Two-electron density-matrix bounds for quartet RhS at 4.2 Å, (15e, 10o)

The bond is stretched from 2.09 to 4.2 Å. H is the Coulomb Hamiltonian of 15 electrons in the 10 natural orbitals of a ⁴A₂ CASSCF/def2-SVP (core potential on Rh) solution, with 9 inner orbitals (5 a₁, 2 b₁, 2 b₂) kept full. This finite model is defined by its integrals in double precision, and its lower bounds say nothing about the continuum.

Orbitals (C2v labels; main atomic weights):
1 (b₁): S 3pπ
2 (a₁): σ; S 3s 54%, Rh 4d 46%
3 (a₂): Rh 4dδ
4 (b₂): Rh 4dπ
5 (a₁): σ*; Rh 4d 54%, S 3s 46%
6 (a₁): σ; S 3p 57%, Rh 5s 43%
7 (b₁): Rh 4dπ
8 (a₁): Rh 4d
9 (b₂): S 3pπ
10 (a₁): σ*; Rh 5s 56%, S 3p 44%

The determinant Φ with occupations |2222221110⟩ and unpaired spins up lies at −506.9736 hartree. E is H's lowest quartet eigenvalue, in millihartree (mEh) from there, and −E will be called the correlation energy. How closely does each positivity condition bound E, and what does it forbid?

Energy bounds are rounded outwards (lower ones down, upper ones up). The gaps and percentages that follow come from the printed numbers, and are rounded down where marked ≥.

⟨H⟩ is linear in the one- and two-electron density matrices (the moments), so its minimum under conditions that every state obeys is a lower bound, here certified in interval arithmetic. The minimizing moments are called the optimum. With annihilators a, occupations n = a†a and their total N, ⟨B†B⟩ ≥ 0 for any linear combination B of monomials aa (D), a†a† (Q) or a†a (G). For aaa (T1) or a†aa (T2), the three-electron terms cancel in ⟨B†B + BB†⟩ ≥ 0. T2′ is ⟨B†B + CC†⟩ ≥ 0, where C is of type a†aa and B adds single annihilators to it. The moments are averaged over the quartet (Ψ's below, too), and obey the sum rules ⟨S²⟩ = 15/4 and ⟨X(N − 15)⟩ = 0 for X = 1 or a†a. So the 15 electrons form 30 singlet and 75 triplet pairs, and the 5 holes 5/2 and 15/2. The 755 distinct moments fill blocks of these sizes.
operators | A₁ | A₂ | B₁ | B₂
D, Q, spin 0 | 22 | 9 | 12 | 12
D, Q, spin 1 | 12 | 9 | 12 | 12
G, spin 0 | 34 | 18 | 24 | 24
G, spin 1 | 34 | 18 | 24 | 24
T1, spin 1/2 | 93 | 73 | 82 | 82
T1, spin 3/2 | 24 | 32 | 32 | 32
T2, spin 1/2 | 284 | 220 | 248 | 248
T2, spin 3/2 | 117 | 105 | 114 | 114

H couples Φ by V = 72 mEh to a function with occupations |2222211111⟩ that lies Δ = 153 above it, so those two alone reach about Δ/2 − √(V² + Δ²/4) = −29. Full CI (488 ⁴A₂ functions) gives a state Ψ with the leading weights |2222211111⟩ 0.501, |2222221110⟩ 0.335, |2222201112⟩ 0.164 and occupations 2.000, 2.000, 2.000, 2.000, 2.000, 1.171, 1.000, 1.000, 1.000, 0.830. With such a weight, Φ may lie well above the Hartree–Fock determinant, which would make relative gaps look smaller. Another quartet lies only about 3.5 mEh higher, so an optimum may resemble a mixture of states more than Ψ. Ψ proves E ≤ −102.33 and is numerically exact, so a lower bound's gap to that is its own slack. Among cheaper upper bounds, CISD (110 functions) gives −102.32, CISDT (320 functions) gives −102.33 and CISDTQ (466 functions) gives −102.33, with excitations counted by orbital occupations.

In the ladder, Pauli caps each spin orbital at one electron. An eigenvalue is the least value of a condition's mean square over B with coefficients of norm 1, and the last column has those below −10⁻⁵ of the next two conditions, at each optimum.
conditions | E ≥ | gap | gap over −E | seconds | eigenvalues
D | −21032 | 20929.67 | 20453% | 0.4 | Q −6.5, G −49
D+Pauli | −17831 | 17728.67 | 17325% | 0.5 | Q −1.0, G −12
DQ | −1259 | 1156.67 | 1130% | 0.7 | G −1.3, T1 −0.50
DG | −244.3 | 141.97 | 139% | 0.9 | Q −0.40, T1 −0.17
DQG | −110.08 | 7.75 | 7.6% | 1.3 | T1 −0.10, T2 −0.18
DQG+T1 | −108.75 | 6.42 | 6.3% | 3.0 | T2 −0.055, T2′ −0.083
DQG+T2 | −106.92 | 4.59 | 4.5% | 22 | T1 −0.0060, T2′ −0.0017
DQG+T1+T2 | −106.75 | 4.42 | 4.3% | 18 | T2′ −0.0014
DQG+T1+T2′ | −106.67 | 4.34 | 4.2% | 19 | –

D alone lets orbital 8 [Rh 4d] hold 6.94 electrons, and Pauli closes 15% of the D gap.

The D+Pauli optimum violates Q, for example on orbital 3 [Rh 4dδ]. For B = a†₃↑a†₃↓, B†B = (1−n₃↑)(1−n₃↓) = 1 − n₃↑ − n₃↓ + n₃↑n₃↓ has the rounded mean 0.000 in Ψ, but −1.000 in that optimum. In all, Q closes 93% of the D+Pauli gap. Imposing this inequality alone gains next to nothing.

The DQ optimum violates G, for example on orbitals 1 [S 3pπ] and 7 [Rh 4dπ]. For B = a†₁↑a₇↑, B†B = (1−n₁↑)n₇↑ = n₇↑ − n₁↑n₇↑ has the rounded mean 0.000 in Ψ, but −0.283 in that optimum. In all, G closes 99.3% of the DQ gap. Imposing this inequality alone gains next to nothing. All of G on these 2 orbitals gains next to nothing.

Q closes 95% of the DG gap. Its eigenvalue −0.40 at that optimum belongs to B = 0.67 a†₁↑a†₁↓ + 0.32 a†₅↑a†₅↓ + 0.31 a†₂↑a†₂↓ + 0.29 a†₉↑a†₉↓ + 0.28 a†₇↑a†₇↓ + …

The DQG optimum violates T1, for example on orbitals 6 [σ], 9 [S 3pπ] and 10 [σ*]. Take B₁ = a₉↑a₆↓a₆↑ and B₂ = a₁₀↑a₉↓a₆↑ (braces are anticommutators).
rounded mean of | Ψ | DQG
{B₁†, B₁} = n₆↑n₆↓n₉↑ + (1−n₆↑)(1−n₆↓)(1−n₉↑) = 1 − n₆↑ − n₆↓ − n₉↑ + n₆↑n₆↓ + n₆↑n₉↑ + n₆↓n₉↑ | 0.249 | 0.444
{B₂†, B₂} = n₆↑n₉↓n₁₀↑ + (1−n₆↑)(1−n₉↓)(1−n₁₀↑) | 0.149 | −0.002
{B₁†, B₂} = [n₆↑ + (1−n₆↑)]a†₆↓a†₉↑a₁₀↑a₉↓ = a†₆↓a†₉↑a₁₀↑a₉↓ | 0.145 | 0.122
The last column's −0.002 for B₂ is already impossible, and the cross term makes it worse. For B = B₁ − 3B₂, ⟨B†B + BB†⟩ = 0.444 − 9×0.002 − 6×0.122 = −0.306, against 0.720 in Ψ. In all, T1 closes 17% of the DQG gap. Imposing this 2×2 block alone gives E ≥ −109.83, or 19% of the gain from T1. All of T1 on these 3 orbitals gives E ≥ −109.45, or 47% of that gain.

The DQG optimum violates T2, for example on orbitals 6 [σ], 9 [S 3pπ] and 10 [σ*]. Take B₁ = a†₉↑a₁₀↑a₆↑ and B₂ = a†₉↓a₁₀↓a₆↑.
rounded mean of | Ψ | DQG
{B₁†, B₁} = n₆↑(1−n₉↑)n₁₀↑ + (1−n₆↑)n₉↑(1−n₁₀↑) = n₉↑ − n₆↑n₉↑ + n₆↑n₁₀↑ − n₉↑n₁₀↑ | 0.149 | 0.016
{B₂†, B₂} = n₆↑(1−n₉↓)n₁₀↓ + (1−n₆↑)n₉↓(1−n₁₀↓) | 0.084 | −0.008
{B₁†, B₂} = −[n₆↑ + (1−n₆↑)]a†₉↓a†₁₀↑a₁₀↓a₉↑ = −a†₉↓a†₁₀↑a₁₀↓a₉↑ | −0.018 | −0.055
The last column's −0.008 for B₂ is already impossible, and the cross term makes it worse. For B = B₁ + B₂, ⟨B†B + BB†⟩ = 0.016 − 0.008 − 2×0.055 = −0.102, against 0.197 in Ψ. In all, T2 closes 41% of the DQG gap. Imposing this 2×2 block alone gives E ≥ −109.96, or 3.8% of the gain from T2. All of T2 on these 3 orbitals gives E ≥ −109.53, or 17% of that gain.

The DQG+T1 optimum violates T2, for example on orbitals 5 [σ*] and 9 [S 3pπ]. For B = a†₅↓a₉↓a₉↑, {B†, B} = (1−n₅↓)n₉↑n₉↓ + n₅↓(1−n₉↑)(1−n₉↓) = n₅↓ − n₅↓n₉↑ − n₅↓n₉↓ + n₉↑n₉↓ has the rounded mean 0.000 in Ψ, but −0.005 in that optimum. In all, T2 closes 31% of the DQG+T1 gap. Imposing this inequality alone gains next to nothing. All of T2 on these 2 orbitals gains next to nothing.

T2′ closes 1.8% of the DQG+T1+T2 gap. Its eigenvalue −0.0014 at that optimum belongs to B = 0.51 a₁₀↑ + 0.40 a₆↑ + 0.19 a†₄↓a₁₀↓a₄↑ + 0.18 a†₈↓a₁₀↓a₈↑ + 0.17 a†₇↓a₁₀↓a₇↑ + …

The optima's moments, here and above, are uncertified. In this selection, n with no arrow counts both spins, and S is an orbital's spin.
rounded mean of | Ψ | DQG+T1+T2′ | DQG+T1 | DQG | DQ
n₁ | 2.000 | 2.000 | 2.000 | 2.000 | 1.500
n₂ | 2.000 | 1.940 | 1.950 | 1.957 | 1.983
n₃ | 2.000 | 1.848 | 1.851 | 1.882 | 1.509
n₄ | 2.000 | 1.849 | 1.849 | 1.882 | 1.992
n₅ | 2.000 | 1.927 | 1.940 | 1.948 | 1.979
n₆ | 1.171 | 1.211 | 1.277 | 1.324 | 1.480
n₇ | 1.000 | 1.160 | 1.120 | 1.100 | 1.000
n₈ | 1.000 | 1.162 | 1.168 | 1.123 | 1.042
n₉ | 1.000 | 1.055 | 1.060 | 1.050 | 1.000
n₁₀ | 0.830 | 0.848 | 0.784 | 0.735 | 1.515
a†₁₀↑a†₁₀↓a₆↓a₆↑ | −0.234 | −0.274 | −0.362 | −0.431 | 0.000
S₇·S₈ | 0.250 | 0.188 | 0.194 | 0.208 | 0.000
S₆·S₁₀ | 0.125 | 0.090 | 0.045 | 0.007 | 0.004

So −106.67 ≤ E ≤ −102.33. CISD provably holds at least 102.32/110.08 ≥ 92.9% of the correlation energy by DQG, and 102.32/106.67 ≥ 95.9% by DQG+T1+T2′.